LiH³⁺ at a bond length of 0.5 in a magnetic field of 10: a short moment bootstrap, with its complete proof

An electron moves around two fixed nuclei on the z axis: A, of charge 3, at z = −0.25, and B, of charge 1, at z = 0.25. Its distances are a from A, b from B and ρ from the axis. A magnetic field of strength 10 is parallel to z. In the symmetric gauge, and with spin left out, it adds 10²/8 times the squared distance from the axis. E is the lowest level with angular momentum 0 about the z axis. In atomic units, without the constant Coulomb energy between A and B,
  H = −∇²/2 + V, with V = −3/a − 1/b + 25ρ²/2.
A large variational calculation gives a computed E, which guides the searches but is not used in the proofs. The task is to bound E from both sides without a basis set, by a proof that can be checked by hand.

Use the prolate spheroidal coordinates λ = 2(a + b) and μ = 2(a − b), and let p = λ² − μ², so that λ ≥ 1, −1 ≤ μ ≤ 1 and V = 25(1 − μ²)(λ² − 1)/32 − 16λ/p + 8μ/p. The lowest state is unique and has no nodes, so it is a function of λ and μ. With Δ = ∇²,
  |∇λ|² = 16(λ² − 1)/p, |∇μ|² = 16(1 − μ²)/p, ∇λ·∇μ = 0, Δλ = 32λ/p, Δμ = −32μ/p.

Let ψ be the lowest state, ⟨X⟩ the mean of X with weight |ψ|², and g = ∇ ln ψ. For any function f, ⟨f(H − E)⟩ = 0, which after integrating by parts reads
  ⟨f|g|²/2 + f(V − E) − Δf/4⟩ = 0.
For any vector field Y, integrating by parts gives
  ⟨Y·g + div Y/2⟩ = 0,
where div(h∇v) = ∇h·∇v + hΔv. Here Y and ∇f must stay bounded near the charges, have no jumps, and grow at most like a power, so that no boundary term is left. The bootstrap keeps a few of these identities, forgets that they come from a wave function, and allows any probability distribution of the configuration and of g that satisfies them. The bound is the lowest energy of any allowed distribution. An identity that this distribution already satisfies can't improve it alone. One that it violates may not either, if other distributions tie with it. To prove a bound, add the identities with multipliers, so that f and Y become sums. Completing the square in g gives
  ⟨f(V − E) − Δf/4 + div Y/2 − |Y|²/(2f)⟩ ≤ 0, provided that f ≥ 0.
So if the function in these brackets is nowhere negative with E₀ in place of E, then (E − E₀)⟨f⟩ ≥ 0, and E ≥ E₀. “Proved” means that this was verified rigorously for all configurations by Bernstein subdivision. Proved bounds are rounded outwards, the window comes from the printed bounds, and its percentage is rounded up. Limits are for ε → 0⁺, and a vanishing probability can still add to a mean that is large there. The distributions are rounded, so they meet even the kept identities only to within about 3% of their terms.

Each round scans a list of 18 simple identities for single additions, taking each f with its matching Y. It also looks for groups, by adding all the identities up to some degree and, if they gain, dropping the least useful in turn. It sets aside additions that gain too little, are numerically doubtful, or would bring more than 6 new identities or 11 in all. Of the rest it keeps the one with the largest estimate of ln(old gap/new gap)/(n + 1), even if another has a better bound. Here n is the number of identities added, and the gap is to the computed E. Any other additions shown are picked afterwards, and only if their bounds are worse and don't nearly tie. The tests on the distributions also come afterwards, and play no part in the choice.

Start with (1) and (2):
  (1) f = 1: ⟨|g|²⟩/2 + 25⟨(1 − μ²)(λ² − 1)⟩/32 − 16⟨λ/p⟩ + 8⟨μ/p⟩ − E = 0.
  (2) Y = ∇λ: ⟨∇λ·g⟩ + 16⟨λ/p⟩ = 0.
With f = 1 and Y = 1.5∇λ, E ≥ −18 is proved.
The allowed distribution with the lowest energy is about this one (computed), which no wave function has:
  probability 1 at λ = 1/ε + 1, μ = 1 (far away, on the axis, on the side of B), with g = −1.5∇λ
  probability 3ε at λ = 1, μ = ε − 1 (at A), with g = −1.5∇λ

Round 1. Some of the candidate identities, tested on this distribution with E = −18:
  (3) Y = λμ∇μ: ⟨λμ∇μ·g⟩ + 8⟨λ/p⟩ − 24⟨λμ²/p⟩ = 0.
    Here the left side is 0 + 12.0 − 36.0 ≈ −24.0.
  (4) Y = μ∇λ: ⟨μ∇λ·g⟩ + 16⟨λμ/p⟩ = 0.
    Here the left side is −24.0 − 24.0 ≈ −48.0.
Adding identities to those kept so far would give (computed):
  (3): E ≥ −8.0
  (4): no gain (meaning under about 1% of what is left to gain)
Keep (3). With f = 1 and Y = ∇λ − 0.6λμ∇μ, E ≥ −8.1 is proved.
The allowed distribution with the lowest energy is about this one (computed), which no wave function has:
  probability 0.64 at λ = 2000, μ = 1 (on the axis, 500 from B), with g = −∇λ + 1200∇μ
  probability 0.36 at λ = 1, μ = −0.66 (between A and B, 0.085 from A), with g = −∇λ − 0.396∇μ

Round 2. Some of the candidate identities, tested on this distribution with E = −8.1:
  (5) f = μ: ⟨μ|g|²⟩/2 + 8⟨μ/p⟩ − 16⟨λμ/p⟩ + 8⟨μ²/p⟩ + 25⟨μ(1 − μ²)(λ² − 1)⟩/32 − E⟨μ⟩ = 0.
    Here the left side is 4.82 − 3.37 + 6.73 + 2.22 + 0 + 3.26 ≈ 13.66.
  (4) as above.
    Here the left side is −10.2 − 6.7 ≈ −16.9.
  (6) Y = ∇μ: ⟨∇μ·g⟩ − 16⟨μ/p⟩ = 0.
    Here the left side is −2.28 + 6.74 ≈ 4.46.
  (7) Y = λ∇μ: ⟨λ∇μ·g⟩ − 16⟨λμ/p⟩ = 0.
    Here the left side is −2.28 + 6.73 ≈ 4.45.
Adding identities to those kept so far would give (computed):
  (4) and (5): E ≥ −6.9
  (6): E ≥ −6.1
  (7): E ≥ −6.7
Keep (6). The optimum is near f = 1 and Y = 0.874∇λ + (0.521 − 0.147λμ)∇μ.
The search goes on, and adds identities in one more round. A short proof is then sought for each round in turn, from the last back, and this is the latest round that gives one. The best bound proved along the way, by Bernstein subdivision, is E ≥ −5.64, with f = 1 + 0.12μ² and Y = (1.05 − 0.14μ²)∇λ + (0.56 − 0.113λμ)∇μ.

For a short proof, settle for E₀ = −6.3. Try larger and larger scales for the multipliers, rounding them to whole numbers one at a time and optimizing the rest again. The shortest proof found has f = 25 and Y = 22∇λ + (13 − 4λμ)∇μ. Then
  Δf = 0
  div Y = 32(20λ − 13μ + 6λμ²)/p
  |Y|² = 7744(λ² − 1)/p + 16(1 − μ²)(13 − 4λμ)²/p
  U = f(V − E₀) − Δf/4 + div Y/2 = (16λ(6μ² − 5) − 8μ + 19.53125p(1 − μ²)(λ² − 1) + 157.5p)/p
No term of f is negative, so it remains to show that 2fU ≥ |Y|². Multiply by D = 16(λ² − μ²), which is positive:
  2DU = −2560λ − 256μ + 4415λ² − 4415μ² + 3072λμ² + 625λ⁴ − 625μ⁴ − 625λ⁴μ² + 625λ²μ⁴
  D|Y|² = −80640 + 123904λ² − 26624λμ − 43264μ² + 4096λ²μ² + 26624λμ³ − 4096λ²μ⁴
  N = D(2fU − |Y|²) = 80640 − 64000λ − 6400μ − 13529λ² + 26624λμ − 67111μ² + 76800λμ² + 15625λ⁴ − 4096λ²μ² − 26624λμ³ − 15625μ⁴ − 15625λ⁴μ² + 19721λ²μ⁴
Put λ = 1 + w and μ = 1 − 2v, with 0 ≤ v ≤ 1 and w ≥ 0. Then
  N = 6400 + 126656v + 16992w − 261312v² − 233472vw + 2096w² + 81920v³ + 651552v²w + 233616vw² + 65536v⁴ − 1049152v³w + 81920v²w² + 250000vw³ + 631072v⁴w − 631072v³w² − 250000v²w³ + 62500vw⁴ + 315536v⁴w² − 62500v²w⁴
    = 10v(4 − 5v)²(554 + 149v + 1900vw) + 100v(1 − 3w)²(1 − v)(380 + 240w + 31v²) + 6400(1 − 2v²)² + 502(2w − v²)² + 4vw(1 − v)(8500w² + 30v³ + 15625w³ + 1929v³w) + 4(1 − v)²(4248w + 10v² + 1128vw + 34398v²w + 8904vw² + 30v³w + 87788v²w² + 1929v³w²) + 16v + 8v² + 88w² + 5244v⁴
In the final forms, every term is a product of squares and of factors that are nonnegative in the allowed ranges, so N ≥ 0 everywhere, and E ≥ −6.3.

For an upper bound, try ψ = P exp(−S), with S = αλ and P a polynomial. With the parameters optimized (computed), a constant polynomial gives −3.71.
For one more term in it, 11 candidates are tried. The best, and a few of those that do clearly worse, would give:
  μ⁴: −3.78
  λμ: −4.29
  μ: −4.42
Keep μ.
The other 10 are tried for the next term, and are listed in the same way:
  λμ²: −4.65
  λ³: −4.48
  λμ: −4.43
  μ⁴: −4.55
  λ²μ²: −4.60
Keep λμ².

Take S = 7λ/6 and P = 3 − 2μ + λμ². By the variational principle E ≤ ⟨WP² + |∇P|²/2⟩/⟨P²⟩, where ⟨X⟩ is now the mean of X with weight exp(−2S). Here
  W = V + ΔS/2 − |∇S|²/2 = 98/(9p) − 25/32 + 8λ/(3p) + 8μ/p − 98λ²/(9p) + 25λ²/32 + 25μ²/32 − 25λ²μ²/32
  P² = 9 − 12μ + 4μ² + 6λμ² − 4λμ³ + λ²μ⁴
  |∇P|²/2 = 8(4 − 8λμ − 4μ² + 4λ²μ² + 8λμ³ − μ⁴ − 3λ²μ⁴)/p
The volume element is proportional to λ² − μ², with μ from −1 to 1 and λ from 1 to ∞. Every integrand is then a polynomial times exp(−kλ), and the integrals Aₙ of λⁿ exp(−kλ) obey Aₙ = A₀ + nAₙ₋₁/k.
With the exact means, ⟨P²⟩ ≈ 13.96 and ⟨WP² + |∇P|²/2⟩ ≈ −64.55, which proves E ≤ −4.62.

Together, −6.3 ≤ E ≤ −4.62, a window of 1.68. The continuum starts at 5, so the state is bound, and the window is at most 18% of its binding energy.